Lower bounds from smaller clusters, for charges (+4, −1, −1, −1) of masses (1.5, 1.5, 1.5, 1)

Four point charges move in continuous three-dimensional space, with H = Σ pᵢ²/2mᵢ + Σᵢ<ⱼ qᵢqⱼ/rᵢⱼ and ħ = 1. Particles 1 to 4 have charges +4, −1, −1, −1 and masses 1.5, 1.5, 1.5, 1. E is the bottom of the spectrum, at zero total momentum, with identical particles symmetric in space. Labels such as 12 name groups of particles. Bound E by splitting H.

Bounds are rounded outwards (lower ones down, upper ones up). Gaps, and percentages of them, come from the printed numbers.

If H is split into pieces, E is at least the sum of their ground energies. An attraction −g/r with kinetic energy νk²/2, where the momentum k is conjugate to the separation, has the ground energy −g²/(2ν). An isolated pair has ν = 1/mᵢ + 1/mⱼ:
attracting pairs | g | ν | energy alone
12, 13 | 4 | 4/3 | −6
14 | 4 | 5/3 | −4.8

Drop the repulsions (23, 24, 34) and divide each particle's kinetic energy equally among its attractions. Rounded down, the pairs get ν₁₂ = ν₁₃ = 8/9; ν₁₄ = 11/9, so E ≥ −½[2 × 16/(8/9) + 16/(11/9)] ≥ −24.546. Better, particle 1 gives 0.5 to 12 and 0.5 to 13. Then ν₁₂ = ν₁₃ = ν₁₄ = 1, and E ≥ −½[3 × 16/1] = −24.000.

At zero total momentum p₁ can be eliminated, and any combination Σcₙpₙ with cⱼ − cᵢ = 1 (and c₁ = 0) is conjugate to the separation of i and j. A semidefinite program picks
k₁₂ = p₂ + 0.257p₃ + 0.267p₄, ν₁₂ = 1.207
k₁₃ = 0.257p₂ + p₃ + 0.267p₄, ν₁₃ = 1.207
k₁₄ = 0.175p₂ + 0.175p₃ + p₄, ν₁₄ = 1.494
To three decimals, Σνk² is 1.332p₂² + 1.332p₃² + 1.666p₄² + 1.332p₂·p₃ + 1.333p₂·p₄ + 1.333p₃·p₄, and twice the kinetic energy is 1.333p₂² + 1.333p₃² + 1.667p₄² + 1.333p₂·p₃ + 1.333p₂·p₄ + 1.333p₃·p₄. Unrounded, the latter minus the former is positive semidefinite. So E ≥ −½[2 × 16/1.207 + 16/1.494] ≥ −18.611.

A triple can also keep part of a repulsion. Each takes a positive part of the kinetic form, which fixes its three ν (rounded here, with their shares of the isolated values; the rest of each is spent in triples that lack that pair). Its energy is at least inf (hφ)/φ for its Hamiltonian h and any φ > 0 (Barta). Here log φ is a polynomial of 255 terms in compactified distances, and Bernstein expansions verify the infimum. With optimized shares:
123: potential −2.16/r₁₂ − 2.16/r₁₃ + 1/r₂₃, with ν₁₂ = 0.7005 (53%), ν₁₃ = 0.7005 (53%), ν₂₃ = 0.5578 (42%). Its pair 12 alone would have −3.330, and the triple is above −5.1185.
124 (and likewise 134): potential −1.84/r₁₂ − 2/r₁₄ + 1/r₂₄, with ν₁₂ = 0.6044 (45%), ν₁₄ = 0.8079 (48%), ν₂₄ = 0.6599 (40%). Its pair 12 alone would have −2.801, and the triple is above −3.8679.
So E ≥ −5.1185 − 2 × 3.8679 ≥ −12.855.

From above, 200 correlated Gaussians give E ≤ −12.679, in ball arithmetic. Relative to that energy:
pieces | E ≥ | gap | seconds
pairs, equal shares | −24.546 | 94% | –
pairs, tuned shares | −24.000 | 89% | –
pairs, mixed momenta | −18.611 | 47% | 0.04
triples | −12.855 | 1.4% | 41
Thus −12.855 ≤ E ≤ −12.679, from the row for triples. Triples close 97% of the gap that pairs leave.

The rest is uncertified. The triples' own trial energies add up to −12.826, so up to about 16% of their gap comes from bounding them, and the rest from the splitting. With the repulsions dropped, the best triples would give about −18.4. In the Gaussian state the repulsion is 1.82 (23) and 2.94 (24, 34), or 80% of the pairs' gap of 5.932. Each triple's mean in that state exceeds its bound. The last column is the loss, relative to |E|, of the best splitting without that triple and its copies.
triple | mean | excess, over all copies | loss without it
123 | −5.0599 | 0.0586 | 16%
124 (×2) | −3.8097 | 0.1164 | 27%

The relaxations' optimal ⟨1/r⟩, beside the Gaussian state's:
pairs | coupling | pairs' optimum | triples' optimum | Gaussians
12, 13 | −4 | 3.31 | 2.8 | 2.77
14 | −4 | 2.68 | 2.0 | 1.99
23 | +1 | dropped | 1.8 | 1.82
24, 34 | +1 | dropped | 1.4 | 1.47